A lower bound worked in full for the cyclopropyl radical (C₃H₅) with C2–H3 at 2.2 Å, (3e, 3o)

The model geometry is Cs, with these bond lengths in Å: C1–C2, C1–C3 1.47; C2–C3 1.53; C1–H1 1.08; C2–H2, C3–H5 1.09; C2–H3, C3–H4 1.09. Angles: H2–C2–C3 117°, H3–C2–C3 119°, H1–C1–C2 132°. Dihedrals: C1–C2–C3–H4 108°, H2–C2–C3–C1 109°, H1–C1–C2–C3 about −123°. From there C2–H3 is set to 2.2 Å, the pieces moving rigidly. H is the Coulomb Hamiltonian of 3 electrons in the 3 natural orbitals of a doublet CASSCF/cc-pVDZ solution, with 10 inner orbitals kept full.

Orbitals (main atomic weights):
1: σ(C2–H3); C2 2p 39%, H3 1s 35%
2: nonbonding; C1 2p 56%, H3 1s 32%
3: σ*(C2–H3); C2 2p 39%, H3 1s 32%

With E_pq = Σ_σ a†_pσ a_qσ, and leaving out the constant energy of the nuclei and inner orbitals, H = Σ h_pq E_pq + ½ Σ (pq|rs)(E_pq E_rs − δ_qr E_ps). The integrals below, rounded to whole millihartrees (mEh), define this finite model, whose lower bounds say nothing about the continuum. Those not related to them by permutation symmetry are zero.
h₁₁ = −1035, h₂₂ = −861, h₃₃ = −839, h₁₂ = −15, h₁₃ = −52, h₂₃ = 32
(11|11) = 392, (22|22) = 392, (33|33) = 418, (11|22) = 311, (11|33) = 396, (22|33) = 323
(12|12) = 98, (13|13) = 122, (23|23) = 103
(11|12) = 32, (11|13) = 42, (11|23) = −37, (12|13) = −36, (12|22) = −41, (12|23) = −96, (12|33) = 27, (13|22) = −36, (13|23) = 31, (13|33) = 48, (22|23) = 44, (23|33) = −32

Enclose its lowest doublet energy E by a trial state and a certificate short enough to check.

Energy bounds are rounded outwards (lower ones down, upper ones up), and floors on eigenvalues and the certificate's constant are rounded down. Gaps come from the printed energies.

The determinant Φ with occupations |210⟩ has E₀ = 2h₁₁ + h₂₂ + (11|11) + 2(11|22) − (12|12) = −2015. These orthogonal functions have its spin:
E₂₁E₃₂Φ, with squared norm 2 and coupling to Φ −h₁₃ − (11|13) + 2(12|23) − (13|22) = −146
E₃₁²Φ/2, with coupling to Φ (13|13) = 122, lies −2h₁₁ + 2h₃₃ − (11|11) + (33|33) − 2(11|22) + 2(22|33) + (12|12) − (23|23) = 437 above it
On Φ and these, H − E₀ has the lower triangle [0; −146, 591; 122, 136, 437]. The coefficients 1, 0.25, −0.31 give E ≤ −2015 − 90.7868/1.2211 ≤ −2089.34. Full CI, which is numerically exact, gives E ≤ −2104.839, so the correlation energy E₀ − E is 89.839 mEh.

On 3 electrons, H is a sum over pairs of K = (h + h′)/2 + v, where h and h′ act on the pair's two electrons and v is their repulsion. A doublet has on average 1.5 singlet and 1.5 triplet pairs. Each costs at least K's lowest eigenvalue for its spin (the D condition). The normalized pair 11 has 2×(−1035)/2 + 392 = −643.0, and 12 has (−1035 − 861)/2 + 311 ± 98. Here are K's blocks, as rounded lower triangles, each with a floor on its eigenvalues that was proved by exact elimination.
Singlet 11, 12, 13, 22, 23, 33: [−643.0; 34.6, −539.0; 22.6, −57.0, −419.0; 98.0, −68.6, −135.8, −469.0; −50.9, −158.0, 50.5, 84.9, −424.0; 122.0, 43.8, 31.1, 103.0, −22.6, −421.0] ≥ −750.5
Triplet 12, 13, 23: [−735.0; 15.0, −663.0; −34.0, −11.5, −630.0] ≥ −746.6
So E ≥ −1.5×750.5 − 1.5×746.6 ≥ −2245.7, a gap of 157% of the correlation energy.

Holes give the Q condition. The full shell has the Fock elements F₁₁ = −1035 + 392 + 2×311 − 98 + 2×396 − 122 = 551, F₂₂ = −861 + 392 + 2×311 − 98 + 2×323 − 103 = 598, F₃₃ = −839 + 418 + 2×396 − 122 + 2×323 − 103 = 792, F₁₂ = −1, F₁₃ = 62 and F₂₃ = 6, and the energy tr(h + F) = −794. Its 3 holes have −F for h and the same repulsion, and form 1.5 singlet and 1.5 triplet pairs.
Singlet 11, 12, 13, 22, 23, 33: [−159.0; 46.0, −165.5; 15.6, −76.0, −153.5; 98.0, −57.3, −135.8, −206.0; −50.9, −163.0, 58.5, 58.0, −269.0; 122.0, 43.8, 24.0, 103.0, −49.5, −374.0] ≥ −487.8
Triplet 12, 13, 23: [−361.5; −4.0, −397.5; −29.0, −3.5, −475.0] ≥ −482.3
So E ≥ −794 − 1.5×487.8 − 1.5×482.3 ≥ −2249.2, a gap of 161%.

Subtracting squares first does better. Let γ_pq = ⟨E_pq⟩ and Γ_pq,rs = Σ_στ ⟨a†_pσ a†_qτ a_sτ a_rσ⟩ = Γ_qp,sr = Γ_rs,pq in a real state, so that ⟨H⟩ = Σ h_pq γ_pq + ½ Σ (pr|qs) Γ_pq,rs. ‖B‖² is ⟨B†B⟩ summed over any spin components, and P†_pq = a†_p↑a†_q↓ + a†_q↑a†_p↓ (one term if p = q).
s₁ = ‖P†₁₂ + 0.95P†₁₁ − 0.59P†₂₃ + 0.39P†₃₃‖² = 3.7508 − 1.9025γ₁₁ − 1.3481γ₂₂ − 0.5002γ₃₃ − 1.9γ₁₂ + 1.18γ₁₃ + 0.4602γ₂₃ + 0.45125Γ₁₁,₁₁ + Γ₁₂,₁₂ + Γ₁₂,₂₁ + 0.3481Γ₂₃,₂₃ + 0.3481Γ₂₃,₃₂ + 0.07605Γ₃₃,₃₃ + 1.9Γ₁₁,₁₂ − 1.121Γ₁₁,₂₃ + 0.3705Γ₁₁,₃₃ − 1.18Γ₁₂,₂₃ − 1.18Γ₁₂,₃₂ + 0.78Γ₁₂,₃₃ − 0.4602Γ₂₃,₃₃
s₂ = ‖P†₁₃ − 0.66P†₁₂ + 0.21P†₂₃‖² = 2.9594 − 1.4356γ₁₁ − 0.4797γ₂₂ − 1.0441γ₃₃ − 0.42γ₁₂ + 0.2772γ₁₃ + 1.32γ₂₃ + 0.4356Γ₁₂,₁₂ + 0.4356Γ₁₂,₂₁ + Γ₁₃,₁₃ + Γ₁₃,₃₁ + 0.0441Γ₂₃,₂₃ + 0.0441Γ₂₃,₃₂ − 1.32Γ₁₂,₁₃ − 0.2772Γ₁₂,₂₃ − 1.32Γ₁₂,₃₁ − 0.2772Γ₁₂,₃₂ + 0.42Γ₁₃,₂₃ + 0.42Γ₁₃,₃₂
s₃ = ‖P†₂₂ + 0.7P†₁₁ + 0.28P†₃₃‖² = 1.5684 − 0.49γ₁₁ − γ₂₂ − 0.0784γ₃₃ + 0.245Γ₁₁,₁₁ + 0.5Γ₂₂,₂₂ + 0.0392Γ₃₃,₃₃ + 0.7Γ₁₁,₂₂ + 0.196Γ₁₁,₃₃ + 0.28Γ₂₂,₃₃
s₄ = ‖P†₁₁ − 0.73P†₁₂ + 0.6P†₂₃ + 0.35P†₃₃‖² = 2.9083 − 1.5329γ₁₁ − 0.8929γ₂₂ − 0.4825γ₃₃ + 1.46γ₁₂ + 0.876γ₁₃ − 0.42γ₂₃ + 0.5Γ₁₁,₁₁ + 0.5329Γ₁₂,₁₂ + 0.5329Γ₁₂,₂₁ + 0.36Γ₂₃,₂₃ + 0.36Γ₂₃,₃₂ + 0.06125Γ₃₃,₃₃ − 1.46Γ₁₁,₁₂ + 1.2Γ₁₁,₂₃ + 0.35Γ₁₁,₃₃ − 0.876Γ₁₂,₂₃ − 0.876Γ₁₂,₃₂ − 0.511Γ₁₂,₃₃ + 0.42Γ₂₃,₃₃

In ⟨H⟩ − 70.5s₁ − 42.8s₂ − 75.3s₃ − 20s₄, these coefficients change:
constant: −3.7508×70.5 − 2.9594×42.8 − 1.5684×75.3 − 2.9083×20 ≥ −567.37
γ₁₁: −1035 + 1.9025×70.5 + 1.4356×42.8 + 0.49×75.3 + 1.5329×20 ≈ −771.88
γ₂₂: −861 + 1.3481×70.5 + 0.4797×42.8 + 75.3 + 0.8929×20 ≈ −652.27
γ₃₃: −839 + 0.5002×70.5 + 1.0441×42.8 + 0.0784×75.3 + 0.4825×20 ≈ −743.49
γ₁₂: −30 + 1.9×70.5 + 0.42×42.8 − 1.46×20 ≈ 92.73
γ₁₃: −104 − 1.18×70.5 − 0.2772×42.8 − 0.876×20 ≈ −216.57
γ₂₃: 64 − 0.4602×70.5 − 1.32×42.8 + 0.42×20 ≈ −16.54
Γ₁₁,₁₁: 196 − 0.45125×70.5 − 0.245×75.3 − 0.5×20 ≈ 135.74
Γ₁₂,₁₂: 311 − 70.5 − 0.4356×42.8 − 0.5329×20 ≈ 211.2
Γ₁₂,₂₁: 98 − 70.5 − 0.4356×42.8 − 0.5329×20 ≈ −1.8
Γ₁₃,₁₃: 396 − 42.8 = 353.2
Γ₁₃,₃₁: 122 − 42.8 = 79.2
Γ₂₂,₂₂: 196 − 0.5×75.3 = 158.35
Γ₂₃,₂₃: 323 − 0.3481×70.5 − 0.0441×42.8 − 0.36×20 ≈ 289.37
Γ₂₃,₃₂: 103 − 0.3481×70.5 − 0.0441×42.8 − 0.36×20 ≈ 69.37
Γ₃₃,₃₃: 209 − 0.07605×70.5 − 0.0392×75.3 − 0.06125×20 ≈ 199.46
Γ₁₁,₁₂: 64 − 1.9×70.5 + 1.46×20 = −40.75
Γ₁₁,₂₂: 98 − 0.7×75.3 = 45.29
Γ₁₁,₂₃: −72 + 1.121×70.5 − 1.2×20 ≈ −16.97
Γ₁₁,₃₃: 122 − 0.3705×70.5 − 0.196×75.3 − 0.35×20 ≈ 74.12
Γ₁₂,₁₃: −74 + 1.32×42.8 ≈ −17.5
Γ₁₂,₂₃: −192 + 1.18×70.5 + 0.2772×42.8 + 0.876×20 ≈ −79.43
Γ₁₂,₃₁: −72 + 1.32×42.8 ≈ −15.5
Γ₁₂,₃₂: −72 + 1.18×70.5 + 0.2772×42.8 + 0.876×20 ≈ 40.57
Γ₁₂,₃₃: 62 − 0.78×70.5 + 0.511×20 = 17.23
Γ₁₃,₂₃: 54 − 0.42×42.8 ≈ 36.02
Γ₁₃,₃₂: 62 − 0.42×42.8 ≈ 44.02
Γ₂₂,₃₃: 103 − 0.28×75.3 ≈ 81.92
Γ₂₃,₃₃: −64 + 0.4602×70.5 − 0.42×20 ≈ −39.96
Sharing each, unrounded, among its equal moments gives new integrals, and a new K.
Singlet 11, 12, 13, 22, 23, 33: [−500.40; 3.97, −502.68; −17.17, −20.64, −325.28; 45.29, −25.20, −135.76, −335.57; −12.00, −73.57, 63.21, 56.38, −339.14; 74.12, 12.18, −8.69, 81.92, −34.10, −344.57] ≥ −531.01
Triplet 12, 13, 23: [−499.07; −5.14, −483.68; −5.86, 19.18, −477.88] ≥ −500.64
So E ≥ −567.37 − 1.5×531.01 − 1.5×500.64 ≥ −2114.85, a gap of 11%, and with the short trial state −2114.85 ≤ E ≤ −2089.34.

What each square buys, with the weights optimized afresh each time:
square | E ≥ with those up to it | E ≥ with all but it
s₁ | −2157.9 | −2178.7
s₂ | −2152.3 | −2149.3
s₃ | −2123.7 | −2146.6
s₄ | −2114.8 | −2123.7

A semidefinite program over all squares of aa, a†a† and a†a (DQG) certifies −2107.13 (a gap of 2.6%, in 0.01 s). Adding T1 and T2′, the sums of two squares of cubic operators whose three-electron terms cancel, gives −2104.840 (exact but for rounding).